Quantum Max Cut on a polyhedron of 8 triangles and 2 quadrilaterals, with weights

On 8 qubits, hᵢⱼ = (1 − SWAPᵢⱼ)/2 projects on a singlet. Bound the top eigenvalue λ of Σ w hᵢⱼ over the 16 edges:
w = 2 on 2–7, 4–6
w = 1 on 1–2, 1–4, 1–6, 2–3, 2–4, 2–8, 3–4, 3–7, 4–5, 5–6, 5–7, 6–7, 6–8, 7–8

Bounds are rounded outwards (lower ones down, upper ones up). Percentages come from the printed bounds, and the share of λ that the matching achieves is rounded down.

Any state's score bounds λ from below. A maximum cut, {1,4,7,8} | {2,3,5,6}, misses 1–4, 2–3, 5–6, 7–8, and scores 14/2 as a product state. Singlets on the matching 2–7, 4–6 leave 1/4 on the other edges, and score 4 + 14/4 = 7.5.

From above, a star of d edges has Σh ≤ (d+1)/2, so the positive parts of 2⟨h⟩ − 1 form a fractional matching. Its dual, yᵢ + yⱼ ≥ w with y = 1 on {2,4,6,7} (0 elsewhere), gives λ ≤ (18 + 4)/2 = 11.

Squares of Hermitian operators are nonnegative, and expand by h² = h and {hᵢⱼ, hᵢₖ} = (hᵢⱼ + hᵢₖ − hⱼₖ)/2. Images are under the 4 symmetries generated by (1 3)(2 4)(5 8)(6 7) and (1 5)(2 7)(3 8)(4 6).
  (8 − 4(h₁₂ + h₂₇) − 2(h₂₃ + h₂₄) − 3h₂₈)² = 64 − 26(h₁₂ + h₂₇) − 15(h₂₃ + h₂₄) − 21h₂₈ − 4(h₁₃ + h₁₄ + h₃₇ + h₄₇) − 8h₁₇ − 6(h₁₈ + h₇₈) − 2h₃₄ − 3(h₃₈ + h₄₈), weight 2, 4 images
  (10 − 5(h₁₂ + h₂₇) − 3h₂₃ − 2h₂₄ − 4h₂₈)² = 100 − 40(h₁₂ + h₂₇) − 27h₂₃ − 19h₂₄ − 34h₂₈ − 7.5(h₁₃ + h₃₇) − 5(h₁₄ + h₄₇) − 12.5h₁₇ − 10(h₁₈ + h₇₈) − 3h₃₄ − 6h₃₈ − 4h₄₈, weight 1, 4 images
  (3 − 2(h₁₄ + h₁₆ + h₄₆))² = 9 − 6(h₁₄ + h₁₆ + h₄₆), weight 1, 4 images
The weighted sum is ≥ 0, with constant 4×2×64 + 4×100 + 4×9 = 948. Dropping non-edges, each coefficient of −h should reach 98w:
  1–2, 3–4, 5–7, 6–8: 2×26 + 2×2 + 40 + 3 = 99
  1–4, 2–3, 5–6, 7–8: 2×4 + 2×15 + 2×6 + 5 + 27 + 10 + 6 = 98
  1–6, 2–8, 3–7, 4–5: 2×4 + 2×21 + 7.5 + 34 + 6 = 97.5, short by 0.5 each
  2–4, 6–7: 2×2×15 + 2×19 = 98
  2–7, 4–6: 2×2×26 + 2×40 + 2×6 = 196
Since h ≤ 1, λ ≤ (948 + 2)/98 < 9.6939.

Diagonalization certifies 8.90069 ≤ λ ≤ 8.90070. Measured from the lower end, the stars are 24% off and these squares 8.9%. At level k of a hierarchy, a semidefinite program finds the best sum of squares of degree-k polynomials in Paulis or swaps:
  Pauli level 1 (10 moments): λ ≤ 12.1251, 36% off
  swap level 1 (76 moments): λ ≤ 9.1154, 2.4% off
  Pauli level 2 (76 moments, 0.1 s): λ ≤ 8.9755, 0.84% off
  swap level 1 plus products of two edges (208 moments, 0.4 s): λ ≤ 8.90070, <0.001% off

Uncertified ⟨h⟩ at swap level 1 (in brackets, the top eigenstate), for one edge of each symmetry class: 0.67 (0.71) on 1–2, 0.25 (0.04) on 1–4, 0.56 (0.63) on 1–6, 0.43 (0.46) on 2–4, 0.59 (0.62) on 2–7.

Total spin 4 scores 0. For each lower total spin S, the top eigenvalue, and its bound from swap level 1 with ⟨hS²⟩ = S(S+1)⟨h⟩ imposed:
  S = 3, irrep [7,1], dimension 8 − 1 = 7: x/2 ≈ 4.581, where x² − 12x + 26 = 0; bound 4.582
  S = 2, irrep [6,2], dimension 28 − 8 = 20: 7.893; bound 7.914
  S = 1, irrep [5,3], dimension 56 − 28 = 28: 8.831; bound 9.009
  S = 0, irrep [4,4], dimension 70 − 56 = 14: 8.901; bound 8.927
Only S = 0 and 1 have bounds reaching λ.

By the printed squares alone, the matching achieves 7.5/9.6939 ≥ 77.3% of λ.